Bounds from concavity in the Kondo lattice model on the dimerized zigzag ladder at n = 1

Spin-½ electrons move on an infinite one-dimensional lattice with sites A and B in each cell. Each site i also has a localized spin ½, labelled i′. Each cell's bonds, with the far end's cell offset in brackets, are of three types:
  α (strong): A–B, with t = 1
  β (weak): B–A(1), with t = 0.8
  γ (second neighbours): A–A(1), B–B(1), with t = −0.5
Each site has four bonds.

  H = −Σ_bonds t T_ij + Σ_sites J_K S_i·S_i′,

with T_ij = Σ_σ (c†_iσ c_jσ + h.c.), n_i = n_i↑ + n_i↓ and S_i the spin at i. Here J_K = 2. There is n = 1 electron per site, and e is the ground-state energy per site. Let x = 0.8 be the hopping on the β bonds. What do energy bounds at other values of x prove about w = ⟨∂H/∂x⟩ per site, in any ground state at x = 0.8?

Bounds on e and w are rounded outwards (lower ones down, upper ones up). Gaps come from the printed numbers.

Here w = −0.5⟨T_ij on β bonds⟩, averaged over equivalent terms. The ground state at x = 0.8 is a trial state at any other x, so e(x) ≤ e(0.8) + (x − 0.8)w. A lower bound at a larger x therefore limits w from below, and one at a smaller x from above.

Lower bounds come from Anderson's argument. In a symmetry-averaged state equivalent terms have equal means, so one cell of H − μ Σ n_i has the same mean as any cluster operator h with the same total coefficient for each type of term. That mean is at least the lowest level of h over all particle numbers. All sites are equivalent. The coefficients are optimized on the sites A0 B0 A1, and then on A0 B0 A1 B1 A2, there with T_ij and S_i·S_j allowed on further pairs, in 9 s a point. Sites are named by position, so B1 is site B of cell 1. Upper bounds are from matrix-product states of bond dimension up to 56. The gap between the two is given relative to the energy that the upper bound gains over uncorrelated sites, filled at random so as to minimize just the on-site terms.

At x = 0.8, with sites numbered from 1 as listed, the coefficients on three sites, at μ = 0, round to
  h = −T_12 − 0.8 T_23 + T_13 + 1.86 S_1·S_1′ + 1.07 S_2·S_2′ + 1.07 S_3·S_3′ − 0.05 n_1 + 0.02 n_2 + 0.03 n_3.
With 0, 1, 2, … electrons the lowest levels are about 0.00, −2.17, −3.58, −4.277, −4.10, −2.62, 0.00. The proved minimum gives e ≥ −4.2773/2 ≥ −2.1387.

At x = 1.6, the coefficients on three sites, at μ = −0.45, round to
  h = −T_12 − 1.6 T_23 + T_13 + 2 S_2·S_2′ + 2 S_3·S_3′ + 0.4 n_1 + 0.25 n_2 + 0.25 n_3.
The levels are about 0.00, −2.55, −4.00, −4.064, −4.061, −1.82, 1.80. The proved minimum gives e ≥ [−4.0638 − 0.45 × 2]/2 = −2.4819.

The table's other lower bounds, including all those on 5 sites, come from separate certificates that are not shown. Unless stated otherwise, what follows uses the better lower bound in each row.
x | lower bound, 3 sites | lower bound, 5 sites | upper bound | uncorrelated sites | gap
0 | −1.8920 | −1.7733 | – | – | –
0.2 | −1.9157 | −1.7795 | – | – | –
0.4 | −1.9852 | −1.7985 | −1.7800 | −1.5000 | 6.6%
0.6 | −2.0601 | −1.8312 | – | – | –
0.8 | −2.1387 | −1.8787 | −1.8521 | −1.5000 | 7.6%
1.2 | −2.3051 | −2.0191 | – | – | –
1.6 | −2.4819 | −2.2216 | −2.1821 | −1.5000 | 5.8%
2.4 | −2.9617 | −2.7774 | – | – | –
3.2 | −3.5917 | −3.4581 | – | – | –

The chords from x = 0.8 are:
  to 0: w ≤ (−1.8521 + 1.7733)/0.8 ≤ −0.098
  to 0.2: w ≤ (−1.8521 + 1.7795)/0.6 ≤ −0.121
  to 0.4: w ≤ (−1.8521 + 1.7985)/0.4 ≤ −0.134
  to 0.6: w ≤ (−1.8521 + 1.8312)/0.2 ≤ −0.104
  to 1.2: w ≥ (−2.0191 + 1.8521)/0.4 ≥ −0.418
  to 1.6: w ≥ (−2.2216 + 1.8521)/0.8 ≥ −0.462
  to 2.4: w ≥ (−2.7774 + 1.8521)/1.6 ≥ −0.579
  to 3.2: w ≥ (−3.4581 + 1.8521)/2.4 ≥ −0.670
So −0.418 ≤ w ≤ −0.134, from x = 1.2 and 0.4. The trial state has −0.249 (uncertified). With three sites the range is −0.694 to 0.050. The short chord to 0.6 is not the best, and over so small a step the gap 0.0266 amounts to 0.13 in w.

At x = 0.4 the best chords go to 0.8 and 0: w ≥ (−1.8787 + 1.7800)/0.4 ≥ −0.247 and w ≤ (−1.7800 + 1.7733)/0.4 ≤ −0.016, against −0.115 in the trial state.
At x = 1.6 the best chords go to 2.4 and 1.2: w ≥ (−2.7774 + 2.1821)/0.8 ≥ −0.745 and w ≤ (−2.1821 + 2.0191)/0.4 ≤ −0.407, against −0.580 in the trial state.
Thus w falls by at least 0.16 from x = 0.4 to 1.6. Concavity also fills in the table: e(1) is at least the average of −1.8787 and −2.0191, so at least −1.9489, and at most −1.8521 + 0.2 × (−0.134) ≤ −1.8789.